Raising a 2-RDM bound without knowing the answer: 7 electrons in 7 orbitals of the radical C=[C]F

The radical C₂H₂F (SMILES C=[C]F, with its heavy atoms numbered from the left). Bond lengths in Å: C1–C2 1.30; C1–H4 1.09; C1–H5 1.07. We keep 7 electrons in 7 localized ROHF/cc-pVDZ orbitals of the doublet, and freeze the other 16. Filled in the mean field: 1 = σ(C1–H4), 2 = σ(C1–H5), 3 = π(C1–C2). Half filled: 4 = sp(C2). Empty: 5 = π*(C1–C2), 6 = σ*(C1–H4), 7 = σ*(C1–H5).

H = Σ h_pq E_pq + ½ Σ (pq|rs)(E_pq E_rs − δ_qr E_ps), where E_pq = a_p†a_q + b_p†b_q, and a and b annihilate up and down electrons. Our bounds are for this finite model, defined by these rounded integrals, with h_pq = h_qp, (pq|rs) = (qp|rs) = (rs|pq) and all others zero. Repulsion integrals under 15 were replaced by their mean field. All energies are in millihartree.
h11 = −3193, h22 = −3221, h33 = −2788, h44 = −2336, h55 = −2484, h66 = −2319, h77 = −2327, h12 = −136, h14 = 30, h16 = −386, h17 = −54, h24 = 14, h26 = −53, h27 = −369, h35 = −275, h46 = 20, h47 = −31, h67 = 8
(11|11) = 684, (11|22) = 403, (11|33) = 386, (11|44) = 270, (11|55) = 388, (11|66) = 632, (11|77) = 409, (22|22) = 694, (22|33) = 388, (22|44) = 278, (22|55) = 389, (22|66) = 416, (22|77) = 640, (33|33) = 469, (33|44) = 400, (33|55) = 470, (33|66) = 382, (33|77) = 383, (44|44) = 615, (44|55) = 447, (44|66) = 272, (44|77) = 274, (55|55) = 504, (55|66) = 386, (55|77) = 384, (66|66) = 639, (66|77) = 421, (77|77) = 643
(12|12) = 16, (13|13) = 20, (14|14) = 17, (15|15) = 24, (16|16) = 149, (17|17) = 20, (23|23) = 19, (25|25) = 22, (26|26) = 20, (27|27) = 151, (34|34) = 18, (35|35) = 133, (45|45) = 32, (46|46) = 15, (56|56) = 17, (57|57) = 17, (67|67) = 21
(11|12) = 18, (11|14) = 51, (11|16) = 16, (11|26) = 26, (11|27) = 96, (11|35) = 103, (11|46) = −33, (22|12) = 20, (22|16) = 98, (22|17) = 27, (22|24) = −35, (22|35) = 104, (22|47) = 15, (33|14) = −16, (33|16) = 77, (33|27) = 78, (33|46) = 15, (33|67) = −20, (44|14) = −50, (44|16) = 34, (44|24) = 21, (44|27) = 36, (44|35) = −110, (44|46) = 50, (44|47) = −26, (44|67) = −22, (55|14) = −19, (55|16) = 81, (55|27) = 82, (55|35) = −20, (55|46) = 23, (55|67) = −16, (66|14) = 46, (66|26) = 20, (66|27) = 103, (66|35) = 102, (66|46) = −33, (77|16) = 103, (77|17) = 20, (77|24) = −30, (77|35) = 102, (77|47) = 18
(12|17) = 15, (12|26) = 15, (13|15) = 20, (13|56) = 15, (14|16) = −17, (14|35) = 25, (15|56) = 16, (16|27) = 41, (16|35) = 38, (16|46) = 24, (17|67) = 17, (23|25) = 19, (23|57) = 15, (25|57) = 17, (26|67) = 17, (27|35) = 35, (34|45) = −21, (35|46) = −18

We want a good lower bound on the energy E of the lowest doublet, and will compare with a trial state only at the end. The variational 2-RDM (two-electron reduced density matrix) lower bound, or bootstrap, is a semidefinite program. Its unknowns are the one- and two-body moments (expectation values), and it minimizes ⟨H⟩ under conditions that the true state meets. The moments that it finds, the minimizer, need not be those of any state. They can be taken real, and averaged over spin rotations and the changes of orbitals' signs that leave H unchanged. For an open shell, averaging over rotations makes the program smaller but the bound weaker. We start with the sum rules ⟨N⟩ = 7, ⟨E_pq N⟩ = 7⟨E_pq⟩ and ⟨S²⟩ = ¾, and with ⟨O†O⟩ ≥ 0 for every O that removes two electrons (the P condition), adds two (Q) or moves one (G). At each step we try further conditions, going on to larger ones, up to a limit, if none gains much. We shortlist them by their results, and from that list keep the cheapest that gains at least three quarters as much as the best.

For orbital 1, say, α1 = a1†a1, β1 = b1†b1, α1′ = 1 − α1, n1 = E11, m1 = 2 − n1, q1 = n1 − 1, S1 is its spin, and z1, s1 and d1 project on zero, single and double occupation. Numbers are computed in floating point unless they are called proved. Proved bounds are rounded outwards. Unproved energies and gains can be off by 1 in their last digit, as we round them so that they add up. Working uses the printed numbers, an expectation value given without working uses the unrounded moments, and a 0 may be a small number rounded.

Step 1. P, Q and G give −12505.259. We show a few of the moments, rounded, in units of 10⁻⁴.
moment | meaning | minimizer
m3 | holes in π(C1–C2) | 855
n5 | electrons in π*(C1–C2) | 836
m1 | holes in σ(C1–H4) | 231
m3n5 | holes in π(C1–C2) times electrons in π*(C1–C2) | 1614
m1n6 | holes in σ(C1–H4) times electrons in σ*(C1–H4) | 412
m2n7 | holes in σ(C1–H5) times electrons in σ*(C1–H5) | 362
S3·S5 | spin correlation of π(C1–C2) and π*(C1–C2) | −42
S4·S7 | spin correlation of sp(C2) and σ*(C1–H5) | −22
S1·S6 | spin correlation of σ(C1–H4) and σ*(C1–H4) | −17
E53² | a pair from π(C1–C2) to π*(C1–C2) | −3565
E61² | a pair from σ(C1–H4) to σ*(C1–H4) | −1749
E72² | a pair from σ(C1–H5) to σ*(C1–H5) | −1731

Erdahl's T1 condition is ⟨O†O + OO†⟩ ≥ 0 for any sum O of products of three annihilators. The three-body terms cancel. T2 is like T1, but for products of a creator followed by two annihilators. The negative eigenvalues of the whole T1 matrix, over spin orbitals, add up to −2415 in those units, with most weight on products of the orbitals 345 (16%), 136 (8%), 237 (5%) and 156 (5%). Those of T2 add up to −11338, led by 5†35 (5%), 3†35 (4%), 3†34 (4%) and 5†45 (4%).

To find the numbered tests, we scan thousands of simple inequalities at the minimizer, and pick a few that it breaks, favouring short ones with a large estimated gain.

(1) This tests the amplitude for moving an electron from π(C1–C2) to π*(C1–C2) with the T1 operators u = a3b4a5, v = a3b3a4 and w = a4a5b5, writing (u,v) for ⟨u†v + vu†⟩.
(u,u) = ⟨α3β4α5 + α3′β4′α5′⟩ = ⟨¼ m3 + ¼ n5 − ¼ m3q4 − ¼ m3n5 + ¼ q4n5 − ⅓ S3·S4 + ⅓ S3·S5 − ⅓ S4·S5⟩ = ¼(855) + ¼(836) − ¼(−23) − ¼(1614) + ¼(−39) − ⅓(2) + ⅓(−42) − ⅓(16) = −4.75, which is already impossible
(v,v) = ⟨α3β3α4 + α3′β3′α4′⟩ = ⟨½ − ½ m3 + ½ q4 + z3 − ½ m3q4⟩ = 5000 − ½(855) + ½(37) + 392 − ½(−23) = 4994.5
(w,w) = ⟨α4α5β5 + α4′α5′β5′⟩ = ⟨½ − ½ q4 − ½ n5 + d5 + ½ q4n5⟩ = 5000 − ½(37) − ½(836) + 381 + ½(−39) = 4925
(u,v) = ⟨a5†b4†b3a4⟩ = ⟨⅙ E53 + ⅙ E53q4 + ⅓ E43E54⟩ = ⅙(−143) + ⅙(44) + ⅓(1874) ≈ 608
(u,w) = ⟨−a4†b5†b4a3⟩ = ⟨−⅙ E53 − ⅙ E53q4 − ⅓ E43E54⟩ = −⅙(−143) − ⅙(44) − ⅓(1874) ≈ −608
(v,w) = ⟨a5†b5†b3a3⟩ = ⟨½ E53²⟩ = ½(−3565) = −1782.5
For O = 11u − v + w, (O,O) = 121(−4.75) + 4994.5 + 4925 − 22(608) + 22(−608) − 2(−1782.5) ≈ −13842, which is impossible.

(2) This tests the amplitude for moving an electron from π(C1–C2) to π*(C1–C2) with the T2 operators u = a4†a3a5, v = b4†a3b3 and w = b4†a5b5.
(u,u) = ⟨α3α4′α5 + α3′α4α5′⟩ = ⟨¼ m3 + ¼ n5 + ¼ m3q4 − ¼ m3n5 − ¼ q4n5 − ⅓ S3·S4 + ⅓ S3·S5 − ⅓ S4·S5⟩ = ¼(855) + ¼(836) + ¼(−23) − ¼(1614) − ¼(−39) − ⅓(2) + ⅓(−42) − ⅓(16) = 3.25
(v,v) = ⟨α3β3β4′ + α3′β3′β4⟩ = ⟨½ − ½ m3 − ½ q4 + z3 + ½ m3q4⟩ = 5000 − ½(855) − ½(37) + 392 + ½(−23) = 4934.5
(w,w) = ⟨β4′α5β5 + β4α5′β5′⟩ = ⟨½ + ½ q4 − ½ n5 + d5 − ½ q4n5⟩ = 5000 + ½(37) − ½(836) + 381 − ½(−39) = 5001
(u,v) = ⟨a5†b4†b3a4⟩ = ⟨⅙ E53 + ⅙ E53q4 + ⅓ E43E54⟩ = ⅙(−143) + ⅙(44) + ⅓(1874) ≈ 608
(u,w) = ⟨−a4†b5†b4a3⟩ = ⟨−⅙ E53 − ⅙ E53q4 − ⅓ E43E54⟩ = −⅙(−143) − ⅙(44) − ⅓(1874) ≈ −608
(v,w) = ⟨a5†b5†b3a3⟩ = ⟨½ E53²⟩ = ½(−3565) = −1782.5
For O = 11u − v + w, (O,O) = 121(3.25) + 4934.5 + 5001 − 22(608) + 22(−608) − 2(−1782.5) ≈ −12858, which is impossible.

(3) X = m3 − n5, or 2 less the electrons in π(C1–C2) and π*(C1–C2), takes integer values, so X² ≥ X.
⟨X⟩ = ⟨m3 − n5⟩ = 855 − 836 = 19
⟨X²⟩ = ⟨m3 + n5 + 2 z3 + 2 d5 − 2 m3n5⟩ = 855 + 836 + 2(392) + 2(381) − 2(1614) = 9
⟨½X(X − 1)⟩ = ½(9) − ½(19) = −5, which is impossible.

Braces limit O to some orbitals. Three sets in braces give the orbitals for each of O's three factors. Doublet or quartet limits O to that spin. We can ask that a few orbitals have a positive reduced density matrix, with only the electron numbers and spins that the other orbitals can complete. Its higher moments are new unknowns, shared with any other condition on those orbitals.
A condition's cost is its number of Lagrange multipliers: one for an equation or inequality, and r(r + 1)/2 for each spin block with r rows, which makes 3724 for P, Q and G. Its least eigenvalue is that of its matrix at the current minimizer, in the moments' units, with a row for each distinct product of operators. Its gain is the rise in the bound when we add it and solve again. A density matrix has a row for each allowed state. Higher moments are chosen to make the least eigenvalue as large as possible, even where kept conditions share them.
To search for good orbitals for a type of condition, we estimate the gains of many choices, solve with up to three of the most promising, and list the best. Other candidates may just take the orbitals of a numbered test. In all we solve with 14 conditions, and list 10.
condition | cost | least eigenvalue | gain
(2) alone | 1 | – | 1.524
(1) alone | 1 | – | 2.242
density matrix of {3,5} | 15 | −0.63 | 0.016
(3) for every choice of orbitals | 21 | – | 0.016
(2) for every choice of orbitals | 105 | – | 1.524
T2 on {3,5}†{1,4}{3,5} | 172 | −221 | 2.837
quartet T2 on {3,4,5,6} | 300 | −82 | 1.533
quartet T2 on {3,4,5,6}†{1,5,6}{3,5,6} | 300 | −45 | 0.826
density matrices of all pairs | 315 | −5.2 | 0.167
T1 on {3,5}{1,3,4}{4,5,6} | 396 | −178 | 4.682
We keep T1 on {3,5}{1,3,4}{4,5,6}, and the bound rises to −12500.577.

Step 2. From here on we mostly pick moments that have changed a lot, or that a test below depends on.
moment | meaning | last minimizer | minimizer
z3 | π(C1–C2) empty | 392 | 298
S3·S4 | spin correlation of π(C1–C2) and sp(C2) | 2 | −73
S4·S5 | spin correlation of sp(C2) and π*(C1–C2) | 16 | −43
E13E65 | electrons from π(C1–C2) to σ(C1–H4) and from π*(C1–C2) to σ*(C1–H4) | −21 | −3
E53E14 | electrons from π(C1–C2) to π*(C1–C2) and from sp(C2) to σ(C1–H4) | 176 | 86

The negative eigenvalues of T1 add up to −1312, led by 247 (6%), 146 (6%), 237 (5%) and 345 (5%). Those of T2 add up to −5763, led by 5†16 (3%), 5†37 (2%), 3†27 (2%) and 3†16 (2%).

(4) This tests the amplitude for moving a pair from σ(C1–H4) to σ(C1–H5) with the T1 operators u = a2b2a7, v = a1b1a7 and w = a3b3a7.
(u,u) = ⟨α2β2α7 + α2′β2′α7′⟩ = ⟨½ n7 + z2 − ½ m2n7⟩ = ½(191) + 91 − ½(362) = 5.5
(v,v) = ⟨α1β1α7 + α1′β1′α7′⟩ = ⟨½ n7 + z1 − ½ m1n7⟩ = ½(191) + 97 − ½(75) = 155
(w,w) = ⟨α3β3α7 + α3′β3′α7′⟩ = ⟨½ n7 + z3 − ½ m3n7⟩ = ½(191) + 298 − ½(162) = 312.5
(u,v) = ⟨a2†b2†b1a1⟩ = ⟨½ E21²⟩ = ½(97) = 48.5
(u,w) = ⟨a3†b3†b2a2⟩ = ⟨½ E32²⟩ = ½(69) = 34.5
(v,w) = ⟨a3†b3†b1a1⟩ = ⟨½ E31²⟩ = ½(80) = 40
For O = 9u − 2v − w, (O,O) = 81(5.5) + 4(155) + 312.5 − 36(48.5) − 18(34.5) + 4(40) = −829, which is impossible.

(5) This tests the amplitude for moving a pair from σ(C1–H4) to π*(C1–C2) with the T2 operators u = a5†a1a6, v = b1†a1b3 and w = b1†b5a6.
(u,u) = ⟨α1α5′α6 + α1′α5α6′⟩ = ⟨½ n6 + ¼ m1n5 − ¼ m1n6 − ¼ n5n6 − ⅓ S1·S5 + ⅓ S1·S6 − ⅓ S5·S6⟩ = 8
(v,v) = ⟨α1β1′β3 + α1′β1β3′⟩ = ⟨½ m1 − z1 − ⅔ S1·S3⟩ = 15
(w,w) = ⟨β1′β5α6 + β1β5′α6′⟩ = ⟨1 − ½ m1 − ½ n5 − ½ n6 + ¼ m1n5 + ¼ m1n6 + ¼ n5n6 − ⅓ S1·S5 + ⅓ S1·S6 − ⅓ S5·S6⟩ = 9566
(u,v) = ⟨a6†b1†b3a5⟩ = ⟨⅓ E13E65 + ⅙ E63E15⟩ = −1
(u,w) = ⟨a5†b5†b1a1⟩ = ⟨½ E51²⟩ = −321
(v,w) = ⟨−a6†b5†b3a1⟩ = ⟨−⅙ E51E63 − ⅓ E61E53⟩ = 323
For O = 19u − 13v + w, (O,O) = 361(8) + 169(15) + 9566 − 494(−1) + 38(−321) − 26(323) = −5113, which is impossible.

T2′ extends T2 by letting each of its two squares add its own single annihilators, on any of the same orbitals, to O.
We solve with 32 conditions, and list 12. From a long list like this one we also drop some at random, but never the best of all.
condition | cost | least eigenvalue | gain
(5) alone | 1 | – | 0.048
T1 on {7}{1,2,3}{1,2,3} | 51 | −11 | 0.260
T2 on {3,5}†{1,4}{3,5} | 172 | −4.1 | 0.018
T2 on {2,5,7}†{2}{3,5,7} | 216 | −34 | 0.178
quartet T2 on {1,2,6,7} | 300 | −16 | 0.418
quartet T2 on {1,2,3,4,6,7}†{1,6,7}{2,6,7} | 666 | −20 | 0.734
T1 on {1,2,4,6,7} | 875 | −39 | 1.517
density matrix of {1,2,6,7} | 943 | −0.47 | 0.792
quartet T2 on {1,2,4,6,7} | 1275 | −24 | 1.052
density matrices of {1,2,6,7} and {1,3,5,6} | 1886 | −0.68 | 1.297
T1 on {1,2,3,4,6,7} | 2695 | −40 | 1.779
T2′ on {1,2,4,6,7}†{1,2,6,7}{1,2,6,7} | 4560 | −37 | 1.326
The last addition has cut the gain of T2 on {3,5}†{1,4}{3,5} from 2.837 to 0.018. We keep T1 on {1,2,4,6,7}, and the bound rises to −12499.060.

Step 3.
moment | meaning | last minimizer | minimizer
m2 | holes in σ(C1–H5) | 206 | 194
m2n6 | holes in σ(C1–H5) times electrons in σ*(C1–H4) | 76 | 31
S2·S7 | spin correlation of σ(C1–H5) and σ*(C1–H5) | −12 | −16
S4·S6 | spin correlation of sp(C2) and σ*(C1–H4) | −12 | 0
E53² | a pair from π(C1–C2) to π*(C1–C2) | −3332 | −3339

The negative eigenvalues of T1 add up to −968, led by 345 (9%), 257 (7%), 235 (7%) and 237 (6%). Those of T2 add up to −4225, led by 5†35 (4%), 5†16 (3%), 5†45 (3%) and 3†27 (3%).

(6) An odd number of electrons in π(C1–C2) leaves a net spin. With Y = m3 − 1 and T = 2 S2 − S3 + 2 S7, Y + 2Tz is odd, so its square is at least 1, and averaging over rotations gives 3Y² + 4T² ≥ 3.
⟨Y²⟩ = ⟨1 − m3 + 2 z3⟩ = 10000 − 751 + 2(297) = 9843
⟨T²⟩ = ⟨3 s2 + ¾ s3 + 3 s7 − 4 S2·S3 + 8 S2·S7 − 4 S3·S7⟩ = 3(26) + ¾(157) + 3(26) − 4(10) + 8(−16) − 4(5) ≈ 86
⟨3Y² + 4T² − 3⟩ = 3(9843) + 4(86) − 30000 = −127, which is impossible.

We solve with 7 conditions, and list 5.
condition | cost | least eigenvalue | gain
(6) for every choice of orbitals | 105 | – | 0.027
density matrices of all pairs | 315 | −3.2 | 0.010
quartet T2 on {1,3,4,5,6} | 1275 | −19 | 0.629
quartet T2 on {1,2,3,5,7}†{1,3,5,6,7}{2,3,5,6,7} | 2850 | −20 | 0.497
T1 on {2,5,6}{1,2,3,4,6,7}{1,3,4,5,6,7} | 4774 | −39 | 1.390
We keep T1 on {2,5,6}{1,2,3,4,6,7}{1,3,4,5,6,7}, and the bound rises to −12497.670.

Step 4.
moment | meaning | last minimizer | minimizer
n7 | electrons in σ*(C1–H5) | 181 | 171
m3n6 | holes in π(C1–C2) times electrons in σ*(C1–H4) | 140 | 57
n5n6 | electrons in π*(C1–C2) times electrons in σ*(C1–H4) | 139 | 56
S2·S7 | spin correlation of σ(C1–H5) and σ*(C1–H5) | −16 | −17
E51E43 | electrons from σ(C1–H4) to π*(C1–C2) and from π(C1–C2) to sp(C2) | 288 | 341

The negative eigenvalues of T1 add up to −63, led by 345 (15%), 355 (10%), 156 (10%) and 445 (7%). Those of T2 add up to −511, led by 7†27 (7%), 6†16 (5%), 1†16 (5%) and 4†16 (4%).

(7) This tests the amplitude for moving two electrons from σ(C1–H5) and π*(C1–C2) to π(C1–C2) and σ*(C1–H5) with the T2 operators u = b7†a2a7, v = b5†a2a5, w = b5†a3a7 and x = b5†a5a7.
(u,u) = ⟨α2α7β7′ + α2′α7′β7⟩ = ⟨½ n7 − d7 + ⅔ S2·S7⟩ = 0
(v,v) = ⟨α2α5β5′ + α2′α5′β5⟩ = ⟨½ n5 − d5 + ⅔ S2·S5⟩ = 81
(w,w) = ⟨α3β5′α7 + α3′β5α7′⟩ = ⟨½ n7 + ¼ m3n5 − ¼ m3n7 − ¼ n5n7 + ⅓ S3·S5 + ⅓ S3·S7 + ⅓ S5·S7⟩ = 369
(x,x) = ⟨α5β5′α7 + α5′β5α7′⟩ = ⟨½ n5 − d5 + ⅔ S5·S7⟩ = 79
(u,v) = ⟨−a5†b7†b5a7⟩ = ⟨⅔ S5·S7⟩ = 0
(u,w) = ⟨−a3†b7†b5a2⟩ = ⟨−⅓ E32E75 − ⅙ E72E35⟩ = 20
(u,x) = ⟨−a5†b7†b5a2⟩ = ⟨−⅙ E72n5 − ⅓ E52E75⟩ = 7
(v,w) = ⟨a3†a7†a5a2⟩ = ⟨⅙ E32E75 − ⅙ E72E35⟩ = −61
(v,x) = ⟨−a7†a2α5 + a7†a2β5⟩ = ⟨⅙ E72n5 + ⅓ E52E75⟩ = −7
(w,x) = ⟨−a5†a3β5 + a5†a3α7⟩ = ⟨−½ E53n5 + ⅙ E53n7 − ⅙ E73E57⟩ = −22
For O = 13u − v − w − x, (O,O) = 169(0) + 81 + 369 + 79 − 26(0) − 26(20) − 26(7) + 2(−61) + 2(−7) + 2(−22) = −353, which is impossible.

We solve with 11 conditions, and list 9.
condition | cost | least eigenvalue | gain
T2 on {5,7}†{5,7}{2,3,5} | 308 | −2.2 | 0.037
density matrices of all pairs | 315 | −0.13 | 0.002
density matrix of {1,4,5,6} | 943 | −0.16 | 0.198
density matrix of {2,3,5,7} | 943 | −0.23 | 0.122
quartet T2 on {1,4,5,6}†{1,3,4,6,7}{2,3,4,6,7} | 1830 | −5.5 | 0.091
density matrices of {1,2,4,6} and {1,4,5,6} | 1886 | −0.17 | 0.323
all of T1 | 6958 | −7.8 | 0.454
quartet T2 | 10878 | −6.4 | 0.327
T2 on {1,2,3,4,5,6,7}†{1,4,5,6,7}{2,3,4,5,6} | 50239 | −10 | 0.591
We keep all of T1, and the bound rises to −12497.216.

We stop here, as the conditions' gains have become small next to their total so far.

How much is still missing? The bound has risen by 8.043, while the sum of T2's negative eigenvalues, in units of 10⁻⁴, has gone from −11338 to −286. But that sum can't see what T2 itself misses, so a small one doesn't mean a small gap. To know, we need an upper bound.
A configuration lists the number of electrons in each orbital. The upper bound comes from a trial state, here the lowest doublet eigenvector, at −12495.558. Its main configurations, with their weights rounded down, are 2221000 94.1%, 2201200 2.8%, 2211100 1.0%, 2021002 0.65%, 0221020 0.63%, 1211110 0.13%. So the gap was 9.701 and is now 1.658, with 83% of it closed.

These four additions cost 13003. Leaving out each addition in turn would lose 0.000, 0.000, 0.000 and 0.454. So T1 on {2,5,6}{1,2,3,4,6,7}{1,3,4,5,6,7}, for one, could now be dropped. For comparison, P, Q and G would leave 0.313 with all of T2′ at a cost of 74781.

For the member of the multiplet with Sz = S, which S₊ annihilates, instead of the average over rotations, P, Q and G alone would cost 10675 and leave an energy gap of 4.386.

For the conditions that we kept, the Lagrange multipliers write H as a constant plus terms with nonnegative expectation values (a sum-of-squares certificate, too long to print). Rounding them and the trial state, checking in exact arithmetic and rounding the result outwards proves −12497.216 ≤ E ≤ −12495.558.
Evaluating the certificate in the trial state shows where the remaining gap is, rounded so as to add up: 0.088 in P, 0.053 in Q, 0.706 in G, 0.007 in T1 on {2,5,6}{1,2,3,4,6,7}{1,3,4,5,6,7} and 0.804 in all of T1. The other conditions have under 0.001 each.